Spectral gap of a quantum graph with ten vertices and 13 wires

The wires are AB, CH, DG, FI of length 1; CE, DF, EF, EG of length 2; AC, AD, BD, BE, GJ of length 4. The Hamiltonian is −d²/dx², with ψ continuous and outgoing slopes that add up to zero at each vertex, so λ₁ = 0. Bound the gap λ₂. Does an extra wire raise it or lower it?

Bounds are rounded outwards (lower ones down, upper ones up). Percentages and ratios come from the printed bounds.

Cutting CH, FI or GJ disconnects the graph, so rearrangement compares it only with an interval of the same length 32 (Nicaise): λ₂ ≥ π²/1024 ≥ 0.00963.

From above, take ψ linear on each wire, with A = −3, B = −2, C = −3, D = 1, E = −1, F = 0, G = 3, H = −3, I = 0, J = 11.

wire | ℓ | ∫ψ′² | ∫ψ | ∫ψ²
AB | 1 | 1 | −5/2 | 19/3
AC | 4 | 0 | −12 | 36
AD | 4 | 4 | −4 | 28/3
BD | 4 | 9/4 | −2 | 4
BE | 4 | 1/4 | −6 | 28/3
CE | 2 | 2 | −4 | 26/3
CH | 1 | 0 | −3 | 9
DF | 2 | 1/2 | 1 | 2/3
DG | 1 | 4 | 2 | 13/3
EF | 2 | 1/2 | −1 | 2/3
EG | 2 | 8 | 2 | 14/3
FI | 1 | 0 | 0 | 0
GJ | 4 | 16 | 28 | 652/3
all | 32 | 77/2 | −3/2 | 931/3

With its mean removed, λ₂ ≤ (77/2)/(931/3 − (−3/2)²/32) = 1344/10831 ≤ 0.1241.

On all such functions, ∫ψ′² − 0.12∫ψ² has the diagonal (1.14, 1.14, 1.47, 1.56, 1.35, 1.8, 1.47, 0.96, 0.96, 0.09) and the off-diagonals −1.02 for ℓ = 1, −0.54 for ℓ = 2 and −0.33 for ℓ = 4. Of its pivots 1.14, 0.227, 0.991, −1.09, 2.89, 2.03, 1.91, 0.350, 0.370, 0.0031, one is negative, so these functions' gap exceeds 0.12. The rest of a general ψ vanishes at the vertices, adds its energy without a cross term, and costs at least π²/16. By Cauchy–Schwarz, 1/λ₂ ≤ 1/0.12 + 16/π², so λ₂ ≥ 0.1004. Dividing the wires into equal elements, the same two arguments give:

length | nodes | lower | upper | width/upper | time
1 | 29 | 0.1061 | 0.1074 | 1.2% | 2 ms
1/2 | 61 | 0.10630 | 0.10660 | 0.28% | 3 ms
1/4 | 125 | 0.106345 | 0.106418 | 0.069% | 9 ms
1/8 | 253 | 0.106355 | 0.106374 | 0.018% | 40 ms

On a wire of length ℓ, a solution of energy k² is fixed by its end values, which allows an exact count. The number of levels below k² is Σ⌊kℓ/π⌋ plus the number of negative Gaussian pivots of the vertex matrix with diagonal Σ cot kℓ and off-diagonals −1/sin kℓ.

Here every kℓ is below π, so only the pivots count.

k | pivots, A to J | count
0.32612 | 3.50, 0.721, 3.05, −3.44, 8.84, 6.25, 5.86, 1.11, 1.18, 4.3×10⁻⁵ | 1
0.32613 | 3.50, 0.721, 3.05, −3.44, 8.84, 6.25, 5.86, 1.11, 1.18, −2.3×10⁻⁵ | 2

The count alone gives 0.1063542 ≤ λ₂ ≤ 0.1063608, and its lower bound is 11 times the first one. The elements' best lower bound is sharper, so in all 0.106355 ≤ λ₂ ≤ 0.1063608.

An extra wire adds both a connection and some length. The same count is repeated for four of the 45 pairs of vertices, starting where the trial ψ differs most.

added | ℓ | trial ψ at its vertices | new λ₂ ≥ | new λ₂ ≤ | change of midpoint
AJ | 1 | −3, 11 | 0.18327 | 0.18328 | +72%
AJ | 3 | −3, 11 | 0.15866 | 0.15867 | +49%
AJ | 8 | −3, 11 | 0.075832 | 0.075833 | −29%
BG | 1 | −2, 3 | 0.12918 | 0.12919 | +21%
BG | 3 | −2, 3 | 0.11944 | 0.11945 | +12%
BG | 8 | −2, 3 | 0.10844 | 0.10845 | +2.0%
GI | 1 | 3, 0 | 0.10899 | 0.10900 | +2.5%
GI | 3 | 3, 0 | 0.10504 | 0.10505 | −1.2%
GI | 8 | 3, 0 | 0.085919 | 0.085920 | −19%
BH | 1 | −2, −3 | 0.10473 | 0.10474 | −1.5%
BH | 3 | −2, −3 | 0.10024 | 0.10025 | −5.7%
BH | 8 | −2, −3 | 0.079049 | 0.079050 | −26%

Among these, the largest rise is 72%, for AJ of length 1, and the largest fall is 29%, for AJ of length 8.